Order of two Bloch levels at Γ in a hexagonal lattice with space group P6₃/mmc

A particle in the infinite continuum has H = −∇² + V, with

V = 0.5 C₁ − 0.4 C₂
C₁ = cos(2x − y) + cos(x − 2y) + cos(x + y)
C₂ = [sin 2x − sin 2y − sin(2x − 2y)] sin z

The coordinates are the phases bᵢ·r of the cell's reciprocal basis, so ∇² = ∂x² + ∂x∂y + ∂y² + 1.5∂z², with energies in units of ħ²b₁²/2m. Reciprocal vectors G = (h, j, l) have integer entries, and |G|² = h² + hj + j² + 1.5l².

At Bloch vector k = (0, 0, 0), sector A is even under (x, y, z) → (−x + y, y, z) and (x, y, −z + π), and odd under (−x, −x + y, z + π). Sector B is even under (x, y, −z + π), and odd under (−x + y, y, z) and (−x, −y, z + π). Bound their lowest levels, E_A and E_B, and Δ = E_B − E_A.

Bounds are rounded outwards (lower ones down, upper ones up), and each term in a sum's upper bound is rounded up. Percentages and bounds on Δ come from the printed numbers.

Term by term V ≥ −(0.5×3 + 0.4×3) = −2.7, and subdividing the cell proves V ≥ v = −1.54.

Sector A has symmetrized waves of kinetic energy 1, 1.5, 2.5, …, of which seven are needed.

function | kinetic energy t | mean square
f₁ = sin x − sin y − sin(x − y) | 1 | 3/2
f₂ = [cos x + cos y + cos(x − y)] sin z | 2.5 | 3/4
f₃ = sin 2x − sin 2y − sin(2x − 2y) | 4 | 3/2
f₄ = [cos(2x − y) + cos(x − 2y) + cos(x + y)] sin z | 4.5 | 3/4
f₅ = sin(3x − 2y) − sin(3x − y) + sin(2x − 3y) − sin(2x + y) − sin(x − 3y) + sin(x + 2y) | 7 | 3
f₆ = [cos(3x − 2y) + cos(3x − y) + cos(2x − 3y) + cos(2x + y) + cos(x − 3y) + cos(x + 2y)] sin z | 8.5 | 3/2
f₇ = [cos 3x + cos 3y + cos(3x − 3y)] sin z | 10.5 | 3/4

C₁f₁ = f₁ − f₃ − (1/2) f₅
C₂f₁ = (1/2) f₂ − f₄ + (1/2) f₆ − (1/2) f₇
Vf₁ = 0.5 f₁ − 0.2 f₂ − 0.5 f₃ + 0.4 f₄ − 0.25 f₅ − 0.2 f₆ + 0.2 f₇

So f₁ has energy θ = 1 + 0.5 = 1.5, and squared couplings (after normalization) w₂ = 0.2²/2 = 0.02, w₃ = 0.5² = 0.25, w₄ = 0.4²/2 = 0.08, w₅ = 0.25²×2 = 0.125, w₆ = 0.2² = 0.04 and w₇ = 0.2²/2 = 0.02. Orthogonal to f₁, H ≥ t + v ≥ 1.5 − 1.54 = −0.04. By the Schur complement, any E below −0.04 with Σ w/(t + v − E) ≤ θ − E is a lower bound. At E = −0.05 the sum is 0.02/1.01 + 0.25/2.51 + 0.08/3.01 + 0.125/5.51 + 0.04/7.01 + 0.02/9.01 ≤ 0.020 + 0.100 + 0.027 + 0.023 + 0.006 + 0.003 = 0.179, and θ − E = 1.55, so E_A ≥ −0.05. Temple's inequality gives nothing from f₁, since −0.04, the bound on the sector's second level, doesn't exceed θ. V averages 0 in f₃, so f₁ + u f₃ has energy (1.5 − u + 4 u²)/(1 + u²), and u = 0.19 gives E_A ≤ 1.41.

Sector B starts at t = 1, 2.5, 3, …, of which nine are needed.

function | t | mean square
g₁ = sin x + sin(x − y) | 1 | 1
g₂ = cos x sin z − cos(x − y) sin z | 2.5 | 1/2
g₃ = sin 2x + sin(2x − 2y) | 4 | 1
g₄ = cos(x − 2y) sin z − cos(x + y) sin z | 4.5 | 1/2
g₅ = sin(3x − 2y) + sin(3x − y) | 7 | 1
g₆ = sin(2x − 3y) + sin(2x + y) | 7 | 1
g₇ = cos(3x − 2y) sin z − cos(3x − y) sin z | 8.5 | 1/2
g₈ = cos(x − 3y) sin z − cos(x + 2y) sin z | 8.5 | 1/2
g₉ = cos 3x sin z − cos(3x − 3y) sin z | 10.5 | 1/2

C₁g₁ = −(1/2) g₁ + (1/2) g₃ + (1/2) g₅ + (1/2) g₆
C₂g₁ = (1/2) g₂ − g₄ + (1/2) g₇ − (1/2) g₈ − (1/2) g₉
Vg₁ = −0.25 g₁ − 0.2 g₂ + 0.25 g₃ + 0.4 g₄ + 0.25 g₅ + 0.25 g₆ − 0.2 g₇ + 0.2 g₈ + 0.2 g₉

Here θ = 1 − 0.25 = 0.75, and w₂ = 0.2²/2 = 0.02, w₃ = 0.25² = 0.0625, w₄ = 0.4²/2 = 0.08, w₅ = 0.25² = 0.0625, w₆ = 0.25² = 0.0625, w₇ = 0.2²/2 = 0.02, w₈ = 0.2²/2 = 0.02 and w₉ = 0.2²/2 = 0.02. E must stay below 2.5 − 1.54 = 0.96. At E = 0.59 the sum is 0.02/0.37 + 0.0625/1.87 + 0.08/2.37 + 0.125/4.87 + 0.04/6.37 + 0.02/8.37 ≤ 0.055 + 0.034 + 0.034 + 0.026 + 0.007 + 0.003 = 0.159, and θ − E = 0.16, so E_B ≥ 0.59. Temple's inequality, with variance Σw = 0.3475, gives 0.75 − 0.3475/0.21 ≥ −0.91. V averages −0.25 in g₄, so g₁ + u g₄ has energy (0.75 + 0.4 u + 2.125 u²)/(1 + 0.5 u²), and u = −0.11 gives E_B ≤ 0.73.

So far −0.82 ≤ Δ ≤ 0.78, which leaves the order open. Now let P project on a sector's n functions of least kinetic energy, listed above or not. Ritz's upper bound ignores the rest. Schur's lower bound keeps the couplings to them, but lowers V to −1.54 among them. Aronszajn's lowers W = V + 1.54 ≥ 0 to WP(PWP)⁻¹PW, and also bounds the second level, which Temple's inequality needs.

sector | n | Ritz (upper) | Schur | Aronszajn | Temple | (upper − best lower)/splitting | time
A | 1 | 1.50 | −0.05 | −0.05 | no bound | 269% | 7 ms
A | 3 | 1.49 | 1.01 | 1.10 | no bound | 68% | 8 ms
A | 8 | 1.2521 | 1.2426 | 1.2430 | 0.9023 | 1.6% | 10 ms
A | 18 | 1.24433 | 1.24415 | 1.24415 | 1.23200 | 0.031% | 44 ms
A | 40 | 1.2441695 | 1.2441681 | 1.2441682 | 1.2440103 | 0.00023% | 23 ms
B | 1 | 0.75 | 0.59 | 0.60 | −0.55 | 26% | 6 ms
B | 4 | 0.737 | 0.631 | 0.639 | 0.501 | 17% | 7 ms
B | 11 | 0.677 | 0.665 | 0.665 | 0.625 | 2.1% | 9 ms
B | 27 | 0.66743 | 0.66723 | 0.66724 | 0.66567 | 0.033% | 15 ms
B | 64 | 0.66725709 | 0.66725639 | 0.66725640 | 0.66724520 | 0.00012% | 31 ms

Hence −0.57691310 ≤ Δ ≤ −0.57691111, and B is lower. Among all the levels at this k (uncertified), E_A is band 6 and E_B is shared by bands 2 and 3.

First-order perturbation theory gives Δ = −0.75. Second order gives 1.5 − 0.02/1.5 − 0.25/3 − 0.08/3.5 − 0.125/6 − 0.04/7.5 − 0.02/9.5 ≈ 1.3522 for A, which is provably too high, by about 19% of |Δ|. For B it gives 0.75 − 0.02/1.5 − 0.0625/3 − 0.08/3.5 − 0.125/6 − 0.04/7.5 − 0.02/9.5 ≈ 0.6647, which is provably too low, by about 0.44% of |Δ|.

Against E_A ≈ 1.24417, at n = 8 the Ritz value, 1.25202, is 0.00785 too high and the Schur bound, 1.24265, is 0.00152 too low. The omitted part of the state has mean kinetic energy 10 and mean potential −0.2 (uncertified), where the bound assumes −1.54. Giving every omitted function the least of their kinetic energies, 8.5, makes the Schur bound 1.23944, which multiplies its error by 3.1. Using the floor −2.7 instead makes the Schur bound 1.24083, which multiplies its error by 2.2.